Raising a lower bound with cutting planes, one fixed square at a time: 4 electrons in 3 orbitals of diazomethane

Diazomethane (CH₂N₂, SMILES C=[N+]=[N-], with its heavy atoms numbered from the left). Bond lengths in Å: N2–N3 1.13; C–H5 1.07. We keep 4 electrons in 3 localized RHF/6-31G* orbitals, and freeze the other 18. Filled in the mean field: 1 = σ(C–H5), 2 = π(N2–N3). Empty: 3 = σ*(C–H5).

Let a_p and b_p remove an up and a down electron from orbital p, and E_pq = a_p†a_q + b_p†b_q. Then H = Σ h_pq E_pq + ½ Σ (pq|rs) (E_pq E_rs − δ_qr E_ps) is defined by these rounded integrals, with h_pq = h_qp and (pq|rs) = (qp|rs) = (rs|pq). Any others are set to zero. That can drop small repulsion integrals, apart from their mean field, which we add to h. With that and the rounding, this H is only a model of the active space. Energies are in millihartree.
h11 = −1856, h22 = −1534, h33 = −918, h13 = −65
(11|11) = 699, (11|22) = 223, (11|33) = 646, (22|22) = 576, (22|33) = 220, (33|33) = 650
(12|12) = 3, (13|13) = 155, (23|23) = 2
(11|13) = 9, (22|13) = 29, (33|13) = −11
(12|23) = 2

E₀ is the lowest energy of this finite-basis H for 4 electrons with total spin 0. ⟨H⟩ is linear in the moments γ_pq = ⟨E_pq⟩ and Γ(pq|rs) = ⟨E_pq E_rs⟩ − δ_qr γ_ps, the spin-free one- and two-electron reduced density matrices (RDMs). As H is real, we can take the state to be real, with γ_pq = γ_qp and Γ(pq|rs) = Γ(rs|pq) = Γ(qp|sr). Minimizing ⟨H⟩ over all values of the moments that meet a chosen set of necessary conditions is a semidefinite program, and gives a lower bound (the variational 2-RDM method, or bootstrap).

Our operators are the excitations E_pq, the triplet excitations M_pq = √6 b_p†a_q, the singlet pairs S_pq = b_q a_p + b_p a_q, the triplet pairs T_pq = √6 a_q a_p, the hole pairs S† and T†, and c_p = √2 a_p and c†. The square roots only clear fractions. Averaging a state over all directions of its spin leaves γ and Γ unchanged, so we always do so, for trial states too. Then γ and Γ determine the averages of our operators' products. Normal ordering gives
⟨E_pq†E_rs⟩ = δ_pr γ_qs + Γ(qp|rs)
⟨M_pq†M_rs⟩ = 3δ_pr γ_qs − Γ(qp|rs) − 2Γ(qs|rp)
⟨S_pq†S_rs⟩ = Γ(pr|qs) + Γ(ps|qr)
For holes, add 2δ_pq w_rs + 2δ_rs w_pq − δ_ps w_rq − δ_rq w_ps to each Γ(pq|rs), where w = δ − γ.

The N-representability conditions that we impose are:
- Sum rules, two for the number of electrons and one for the total spin: R = Σ γ_pp − 4, R_pq = Σ_r Γ(pq|rr) − 3γ_pq and V_pq = Σ_r Γ(pr|rq) are zero.
- Box bounds: 0 ≤ γ_pp ≤ 2, 0 ≤ Γ(pp|qq) ≤ 4, and any other γ is within ±1 and Γ within ±2.
- ⟨A†A⟩ ≥ 0 for each single operator A above.
- The square O†O has ⟨O†O⟩ ≥ 0 for every real combination O of the operators in a chosen basis, so that their moment matrix ⟨A†B⟩ is positive semidefinite. It has a block for each type of operator, and the constant 1 counts as type E. Complete blocks give the P (S, T), Q (S†, T†) and G (E, M) conditions. With only two holes, Q alone would already be exact.

This H is small enough to diagonalize, so we do that first. To make a trial state, we take the main kets of the exact lowest state, and optimize and round their amplitudes. This trial state, which we don't normalize, gives an upper bound. In its kets, pq creates the singlet pair a_p†b_q† + a_q†b_p†, and pp creates a_p†b_p†.
ψ = 200|11 22⟩ − 17|22 33⟩
Its energy is U ≈ −4632.127, and its correlation energy, counted from its first ket, is 13.1. The orbitals hold 1.99, 2.00 and 0.01 electrons. By the gap we mean U minus the lower bound, and by a gain or loss a rise or fall of the lower bound. We also solve with complete blocks beforehand, and use that bound and E₀ to judge our progress and decide when to stop.

We start with an empty basis. The bound is then −5115.

Instead of enlarging the basis, we now add cutting planes: single conditions ⟨O†O⟩ ≥ 0, in which O has up to 4 terms with fixed coefficients. The problem is then a linear program. The most violated cut on a few operators is the lowest eigenvector of their moment matrix at the minimizer. We also try 1 − θ times that matrix plus θ times the trial state's, which favours an O that nearly annihilates ψ. The eigenvectors are scaled and rounded to integers.

If the square averages to −v at the minimizer and to s in ψ, then moving the minimizer a fraction v/(v + s) of the way to ψ satisfies the cut. So its gain has the ceiling gap × v/(v + s). At each step we search all the operators, in the basis or not, for small sets that give a violated cut, and shortlist up to ten by cheap estimates that use ψ. We make their cuts for θ = 0, 0.5, 0.8 and 0.95, and discard any that the minimizer satisfies. We try the rest by solving again, and keep the best. Those that we show or work through are picked afterwards: the winner, and a random sample that favours cuts from the same set. Choices are made before rounding, and ties or very near ties are broken arbitrarily. Gains, losses and computed bounds follow from the rounded gaps, so a very small gain or loss shows as zero. Moments, matrix entries, weights and other diagnostics are each rounded from unrounded values, so they can disagree in the last digits, or show as zero when small. Numbers are computed in floating point unless they are called proved. Proved bounds are rounded outwards, and the windows between them come from the printed numbers, as do percentages. By the minimizer we mean the optimal moments, taken near their analytic centre if they aren't unique.

The dual solution is a certificate: it writes ⟨H⟩ as the bound plus nonnegative terms, such as weighted squares. A term's slack is its value in ψ, so the slacks add up to the gap and show where the bound, or ψ, falls short. In a tight certificate, an operator's square can therefore have a large weight only if the operator nearly annihilates ψ. A certificate's split into squares isn't unique, so squares that we quote in different places can come from different splits.

Step 1. The gap is 483. We try 16 cuts, and show 7.
Terms with most slack, taking at most one from each block: 155(2 + Γ(13|13)) has 284; 40(2 − Γ(13|33)) has 80.
The minimizer has Γ(13|13) = −2 (−0.17 in ψ; coefficient 155 in ⟨H⟩, counting every term with this moment). For A = M13 and B = M31,
⟨A†A⟩ = 3γ33 − 2Γ(11|33) − Γ(13|31) = 0
⟨A†B⟩ = −3Γ(13|13) = 6, ⟨B†B⟩ = 3γ11 − 2Γ(11|33) − Γ(13|31) = 6
In ψ, these entries are 0.043; 0.506, 5.96.
θ | O | ⟨O†O⟩ | in ψ | ceiling | gain
0 | 2A − B | −18 | 4.1 | 393 | 233
0.8 | 3A − B | −30 | 3.3 | 435 | 258
0.95 | 7A − B | −78 | 1.0 | 477 | 288
0.95 | M21 − M23 | −12 | 0 | 483 | 88
0.8 | 3 S13 − 3 S33 − S11 | −92 | 2.2 | 472 | 165
0.95 | 7 S33 + S11 | −52 | 0.7 | 477 | 288
0 | 2 S11† + S33† | −12 | 2.7 | 394 | 233
We keep the square of 7 M13 − M31. To see why M13 and M31 go together, note that M13|22 33⟩ = −M31|11 22⟩. These kets have amplitudes −17 and 200 in ψ, so they cancel in M13 − 0.085 M31. Its square averages to 0 in ψ, against 0.043 for M13 alone.

Step 2. The gap is 195.0. We try 8 cuts, and show 7.
The minimizer has Γ(13|33) = 2 (0.00 in ψ; coefficient −22 in ⟨H⟩) and Γ(12|23) = −2 (0.00 in ψ; coefficient 4 in ⟨H⟩). For A = M13, B = M22, C = M31 and D = M33,
⟨A†A⟩ = 3γ33 − 2Γ(11|33) − Γ(13|31) = 0
⟨A†B⟩ = −2Γ(12|23) − Γ(13|22) = 6, ⟨B†B⟩ = 3γ22 − 3Γ(22|22) = 0
⟨A†C⟩ = −3Γ(13|13) = 0.43, ⟨B†C⟩ = −2Γ(12|23) − Γ(13|22) = 6, ⟨C†C⟩ = 3γ11 − 2Γ(11|33) − Γ(13|31) = 6
⟨A†D⟩ = −3Γ(13|33) = −6, ⟨B†D⟩ = −Γ(22|33) − 2Γ(23|32) = 0, ⟨C†D⟩ = 3γ13 − 3Γ(13|33) = −6, ⟨D†D⟩ = 3γ33 − 3Γ(33|33) = 0
In ψ, these entries are 0.04; 0, 0; 0.51, 0, 5.96; 0, 0, 0, 0.
θ | O | ⟨O†O⟩ | in ψ | ceiling | gain
0 | A − B + C + D | −41 | 7.0 | 167 | 121.1
0.5 | 2A − 2B + 2D + C | −136 | 8.2 | 184 | 143.0
0.8 | 4A − 3B + 3D + C | −351 | 11 | 189 | 153.2
0.95 | A − B + D | −24 | <0.1 | 195 | 163.2
0.8 | M12 − M23 | −12 | <0.1 | 195 | 8.0
0 | M21 − M23 | −12 | 0 | 195 | 88.0
0.95 | S12† + S23† | −8.0 | 0 | 195 | 88.0
We keep the square of M13 − M22 + M33. Since M13 takes an electron from the nearly empty σ*(C–H5), it nearly annihilates ψ, and its square averages to only 0.043 there.

Step 3. The gap is 31.8. We try 15 cuts, and show 6.
Terms with most slack: 4.0(2 + Γ(12|32)) has 8; 3.0(2 + Γ(12|12)) has 6; 2.0(2 + Γ(23|23)) has 4.0.
The minimizer has Γ(12|32) = −2 (0.00 in ψ; coefficient 4 in ⟨H⟩) and Γ(12|12) = −2 (0.00 in ψ; coefficient 3 in ⟨H⟩). For A = E12, B = E21, C = E23 and D = E32,
⟨A†A⟩ = γ22 + Γ(12|21) = 0
⟨A†B⟩ = Γ(12|12) = −2, ⟨B†B⟩ = γ11 + Γ(12|21) = 0
⟨A†C⟩ = Γ(12|32) = −2, ⟨B†C⟩ = γ13 + Γ(12|23) = −1.20, ⟨C†C⟩ = γ33 + Γ(23|32) = 0
⟨A†D⟩ = Γ(12|23) = −0.80, ⟨B†D⟩ = Γ(12|32) = −2, ⟨C†D⟩ = Γ(23|23) = −2, ⟨D†D⟩ = γ22 + Γ(23|32) = 2
In ψ, these entries are 0.01; 0, 0; 0, 0, 0; 0, 0, 0, 1.99.
θ | O | ⟨O†O⟩ | in ψ | ceiling | gain
0 | A + B + C + D | −18 | 2.0 | 28.6 | 16.8
0.5 | 2A + 2B + 2C + D | −59 | 2.0 | 31 | 18.8
0.95 | A + B + C | −10 | <0.1 | 32 | 16.8
0.8 | E12 + E23 | −4.0 | 0.01 | 32 | 8.0
0.95 | 6 E21 + 6 E23 + E32 | −132 | 2.0 | 31 | 7.3
0.95 | S13† + S22† | −8.0 | 0 | 32 | 8.0
We keep the square of 2 E12 + 2 E21 + 2 E23 + E32. Since E23 puts an electron into the nearly full π(N2–N3), it nearly annihilates ψ, and its square averages to about 0 there.

Step 4. The gap is 13.02. We try 9 cuts, and show 5.
The minimizer has γ33 = 0 (0.014 in ψ). For A = M13 and B = M31,
⟨A†A⟩ = 3γ33 − 2Γ(11|33) − Γ(13|31) = 0
⟨A†B⟩ = −3Γ(13|13) = 0.43, ⟨B†B⟩ = 3γ11 − 2Γ(11|33) − Γ(13|31) = 6
In ψ, these entries are 0.043; 0.506, 5.96.
θ | O | ⟨O†O⟩ | in ψ | ceiling | gain
0 | 12A − B | −4.3 | <0.01 | 13.0 | 8.38
0.95 | 12 E13 + E31 | −1.4 | <0.01 | 13.0 | 5.08
0.95 | 12 S33 + S11 | −2.9 | <0.01 | 13.0 | 8.38
0 | 12 S11† + S33† | −2.9 | <0.01 | 13.0 | 8.38
0 | S13† − S22† − S33† | −14 | 4.0 | 10.1 | 1.75
We keep the square of 12 M13 − M31.

Step 5. The gap is 4.64. We try 17 cuts, and show 8.
Terms with most slack: 1.3(1 + γ13) has 1.3; 0.67(2 + Γ(23|23)) has 1.3; the square of E12 + E21 + E23 + 0.5 E32 with weight 1.3 has 0.7.
The minimizer has Γ(23|23) = −2 (0.00 in ψ; coefficient 2 in ⟨H⟩) and Γ(12|32) = 1.24 (0.00 in ψ; coefficient 4 in ⟨H⟩). For A = S13†, B = S22† and C = S33†,
⟨A†A⟩ = 2 − γ11 − γ33 + Γ(11|33) + Γ(13|31) = 0
⟨A†B⟩ = 2Γ(12|32) = 2.48, ⟨B†B⟩ = 4 − 4γ22 + 2Γ(22|22) = 0
⟨A†C⟩ = −2γ13 + 2Γ(13|33) = 2.53, ⟨B†C⟩ = 2Γ(23|23) = −4, ⟨C†C⟩ = 4 − 4γ33 + 2Γ(33|33) = 3.95
In ψ, these entries are 0; 0, 0; 0, 0, 3.97.
θ | O | ⟨O†O⟩ | in ψ | ceiling | gain
0 | A − B − C | −14 | 4.0 | 3.6 | 1.76
0.5 | 2A − 2B − C | −42 | 4.0 | 4.2 | 1.26
0.8 | 3A − 3B − C | −80 | 4.0 | 4.4 | 1.03
0.95 | 7A − 7B − C | −331 | 4.0 | 4.6 | 0.74
0.8 | E12 + E21 − E23 | −7.0 | 0.01 | 4.6 | 0.70
0.95 | 2 E12 + 2 E21 − E23 | −22 | 0.1 | 4.6 | 0.69
0 | M12 − M21 | −12 | <0.1 | 4.6 | 0.67
0.95 | 5 S11† + 5 S22† + S33† | −239 | 1.3 | 4.6 | 0.80
We keep the square of S13† − S22† − S33†.

Step 6. The gap is 2.879. We try 23 cuts, and show 7.
The minimizer has Γ(11|13) = −1.45 (0.00 in ψ; coefficient 18 in ⟨H⟩) and γ13 = −1 (0.00 in ψ; coefficient −130 in ⟨H⟩). For A = M11, B = M31 and C = M33,
⟨A†A⟩ = 3γ11 − 3Γ(11|11) = 0
⟨A†B⟩ = −3Γ(11|13) = 4.34, ⟨B†B⟩ = 3γ11 − 2Γ(11|33) − Γ(13|31) = 5.93
⟨A†C⟩ = −Γ(11|33) − 2Γ(13|31) = 0, ⟨B†C⟩ = 3γ13 − 3Γ(13|33) = −3.69, ⟨C†C⟩ = 3γ33 − 3Γ(33|33) = 0
In ψ, these entries are 0; 0, 5.96; 0, 0, 0.
θ | O | ⟨O†O⟩ | in ψ | ceiling | gain
0 | A − B − C | −10 | 6.0 | 1.80 | 0.130
0.5 | 2A − 2C − B | −26 | 6.0 | 2.34 | 0.192
0.8 | 3A − 3C − B | −42 | 6.0 | 2.52 | 0.212
0.95 | 12A − 10C − B | −172 | 6.0 | 2.78 | 0.237
0.8 | 4 E13 + 1 | −6.6 | 1.2 | 2.44 | 0.828
0.5 | 4 T23 − T12 | −17 | 6.6 | 2.07 | 0.706
0.8 | 7 c3 + c1 | −11 | 2.7 | 2.31 | 0.777
We keep the square of 4 E13 + 1.

Step 7. The gap is 2.051. We try 20 cuts, and show 8.
Terms with most slack: the square of E12 + E21 + E23 + 0.5 E32 with weight 1.5 has 0.8; the square of S13† − S22† − S33† with weight 0.12 has 0.5; the square of M13 − 0.14 M31 with weight 17 has 0.35.
The minimizer has Γ(13|13) = −0.22 (−0.17 in ψ; coefficient 155 in ⟨H⟩). For A = M13 and B = M31,
⟨A†A⟩ = 3γ33 − 2Γ(11|33) − Γ(13|31) = 0.07059
⟨A†B⟩ = −3Γ(13|13) = 0.6706, ⟨B†B⟩ = 3γ11 − 2Γ(11|33) − Γ(13|31) = 5.929
In ψ, these entries are 0.043039; 0.50634, 5.957.
θ | O | ⟨O†O⟩ | in ψ | ceiling | gain
0 | 9A − B | −0.42 | 0.33 | 1.15 | 0.196
0.5 | 10A − B | −0.42 | 0.13 | 1.57 | 0.264
0.8 | 11A − B | −0.28 | 0.025 | 1.88 | 0.320
0.95 | 23A − 2B | −0.64 | 0.012 | 2.01 | 0.345
0.5 | 9 E13 + 1 | −0.19 | 2.2 | 0.163 | 0.011
0.8 | 11 E13 + E31 | −0.094 | 0.0084 | 1.88 | 0.320
0 | 9 S33 + S11 | −0.28 | 0.22 | 1.15 | 0.196
0 | 9 S11† + S33† | −0.28 | 0.22 | 1.15 | 0.196
We keep the square of 23 M13 − 2 M31.

Step 8. The gap is 1.706. We try 21 cuts, and show 8.
The minimizer has γ13 = −0.15 (0.00 in ψ; coefficient −130 in ⟨H⟩). For A = E13 and B = 1,
⟨A†A⟩ = γ33 + Γ(13|31) = 0.01439
⟨A†B⟩ = γ13 = −0.1538, ⟨B†B⟩ = 1
In ψ, these entries are 0.0143; 0, 1.
θ | O | ⟨O†O⟩ | in ψ | ceiling | gain
0 | 6A + 1 | −0.33 | 1.5 | 0.31 | 0.027
0.5 | 10A + 1 | −0.64 | 2.4 | 0.36 | 0.015
0.8 | 17A + 1 | −0.070 | 5.1 | 0.023 | 0.000
0.5 | 4 E23 − 3 E12 + E32 | −8.3 | 2.1 | 1.36 | 0.000
0.8 | M12 − M21 | −1.6 | 0.04 | 1.66 | 0.000
0.5 | 5 M23 − M32 | −14 | 6.0 | 1.19 | 0.000
0.95 | S13† − S22† | −0.71 | 0 | 1.71 | 0.000
0 | 3 S22† + S33† | −3.9 | 4.0 | 0.84 | 0.000
We keep the square of 6 E13 + 1.

With 8 cuts, the bound is −4633.806 and the gap is 1.679. We stop here, because our limited search finds no candidate that gains much, though a wider one might. These are the cuts' weights in the final certificate, and what each is now worth:
step | gain when added | weight now | loss if removed now
1 | 288 | 0 | 0.000
2 | 163.2 | 6.6 | 157.6
3 | 18.8 | 0.37 | 20.91
4 | 8.38 | 0.020 | 0.005
5 | 1.76 | 0.12 | 1.47
6 | 0.828 | 0 | 0.000
7 | 0.345 | 0.56 | 0.353
8 | 0.027 | 0.083 | 0.027
Putting the cuts' terms into the basis instead (13 more operators), so that the solver can choose the coefficients, leaves a gap of 0.007.

Completing every block, which gives all of P, Q and G, would leave a gap of 0.007. Adding the T1 and T2 conditions as well, ⟨O†O + OO†⟩ ≥ 0 for every cubic O, would leave 0.007.

For a proof in whole numbers, we take the conditions that we chose, and leave out operators or split blocks wherever that loses little. We then search for whole numbers near their sum-of-squares certificate for 1000⟨H⟩, by lattice reduction and simulated annealing, having found nothing good enough for 2⟨H⟩, 4⟨H⟩, 10⟨H⟩, 20⟨H⟩, 40⟨H⟩, 100⟨H⟩ or 400⟨H⟩.

Single squares, with |O|² = O†O: 375|2 E12 + 2 E21 + 2 E23 + E32|² + 83|6 E13 + 1|² + 6583|M13 − M22 + M33|² + 561|23 M13 − 2 M31|² + 235632|S22†|² + 414922|S13†|² + 18580|S12†|² + 125|S13† − S22† − S33†|²
Sum rules: −456848 R + 324513 R11 + 44832 R13 − 119984 R22 + 326707 R33 + 24987 V11 − 26832 V13 − 43781 V22 + 17574 V33
Subtract the averages of all these from 1000⟨H⟩. For example, these coefficients of 1000⟨H⟩ split as follows:
γ13: −130000 = 4496 (single squares) − 134496 (sum rules)
Γ(11|13): 18000 = 18000 (sum rules)
Γ(12|12): 3000 = 3000 (single squares)
Γ(12|21): 3000 = 21580 (single squares) − 18794 (sum rules) + 214 (remainder)
Γ(12|23): 4000 = 30832 (single squares) − 26832 (sum rules)
Γ(12|32): 4000 = 4000 (single squares)
Γ(13|13): 155000 = 154836 (single squares) + 164 (remainder)
Γ(13|22): 58000 = 13166 (single squares) + 44832 (sum rules) + 2 (remainder)
Γ(23|32): 2000 = 28207 (single squares) − 26207 (sum rules)
The remainder is −3638257 − 218γ11 − 497120γ22 + 223γ33 − 109Γ(11|22) + 190925Γ(11|33) + 214Γ(12|21) + 164Γ(13|13) + 2Γ(13|22) − 2Γ(13|33) + 111Γ(22|33) + 218Γ(33|33), which by the box bounds is at least −4634133.
So E₀ ≥ −4634133/1000. The computed bound was −4633.806, so this shorter proof gives up 0.327.

With the trial state, we have proved −4634.133 ≤ E₀ ≤ −4632.127, a window of 2.006, or 15% of ψ's correlation energy. Our earlier diagonalization gave E₀ ≈ −4632.134, so the lower bound is off by 1.999 and the upper by 0.007.